How heavy a negative particle must be to bind to (K⁻, d)

Particle 1 is K⁻ with mass 1, and particle 3 is d with mass 3.799, in units of the kaon's mass. Particle 2 has particle 1's charge and a mass m ≤ 1. All are nonrelativistic point charges in continuous space, and with ħ = e = 1,
H = p₁²/2 + p₂²/(2m) + p₃²/7.598 − 1/r₁ − 1/r₂ + 1/r₁₂,
where r₁ and r₂ are measured from particle 3 and p₃ = −p₁ − p₂. H has a level below the 1s energy of (K⁻, d) exactly when m exceeds a critical mass m*. Enclose m*.

Bounds are rounded outwards (lower ones down, upper ones up), with the k from which M ≥ 0 rounded up and each k at which ⟨M⟩ = 0 down. The bounds on m* and their gap come from the printed numbers.

Scaling. The pair's reduced mass is 0.791623. In its Bohr units, with k = 0.791623/m, binding means that M = 0.791623p₁²/2 + k p₂²/2 + 0.208377p₃²/2 − 1/r₁ − 1/r₂ + 1/r₁₂ + ½ has a negative level.

No binding. M is linear in the inverse masses, so it is 0.791623 times a system with particle 3 fixed plus 0.208377 times one with particle 1 fixed, and k can be shared out between them. In the first, Cauchy–Schwarz gives 1/r₁₂ ≥ Π/d(r₂), where Π projects on particle 1's 1s state, in which r₁₂ has the mean d(r) = r + 1/r − (1/r + ½)exp(−2r). The zero-energy solution in 1/d − 1/r has no node at k = 1.58, and outside Π the energy is at least ⅜ − 1/3.16 > 0. In the second, particle 3's energy is at least the certified H₂⁺ curve, in which the zero-energy solution has no node at k = 1.39. So M ≥ 0 from k = 0.791623 × 1.58 + 0.208377 × 1.39 ≤ 1.541 on, and m* ≥ 0.5137.

Binding. A trial function has ⟨M⟩ < 0 for every k below the one at which ⟨M⟩ vanishes, and the largest such k is a generalized eigenvalue. That proves binding only if k ≥ 0.791623, since for m > 1 the pair (2, 3) would set the threshold. The functions are
ψ = P(Ω) exp(−r₁ − 0.45r₂) + P(Ω) exp(−0.96r₁ − 0.9r₂) + P(Ω − 1) exp(−r₁ − 0.016r₂),
where each P(n) is any polynomial of degree n in r₁, r₂, r₁₂ (absent for n < 0).
Ω | terms | ⟨M⟩ = 0 at k | m* ≤ | ⟨r₁⟩ | ⟨r₂⟩ | seconds
0 | 2 | 0.6096 | none | 1.53 | 2.44 | 0.01
1 | 9 | 0.9311 | 0.8503 | 1.51 | 89.5 | 0.01
2 | 24 | 0.9896 | 0.8000 | 1.52 | 63.2 | 0.02
3 | 50 | 1.0030 | 0.7893 | 1.51 | 144 | 0.08
4 | 90 | 1.0046 | 0.7880 | 1.51 | 145 | 0.3
5 | 147 | 1.0057 | 0.7872 | 1.51 | 195 | 0.9
6 | 224 | 1.0059 | 0.7870 | 1.51 | 219 | 2
7 | 324 | 1.0061 | 0.7869 | 1.51 | 257 | 4
The mean distances are the trial function's. At Ω = 5, leaving out exp(−0.96r₁ − 0.9r₂) gives k = 1.0047 and leaving out exp(−r₁ − 0.016r₂) gives k = 0.9767.

So 0.5137 ≤ m* ≤ 0.7869, a gap of 35% of the upper end. For some real particles:
particle 2 | m | k | verdict
e⁻ | 0.001035 | 765 | doesn't bind
μ⁻ | 0.214 | 3.70 | doesn't bind
π⁻ | 0.2827 | 2.80 | doesn't bind
K⁻ | 1 | 0.792 | binds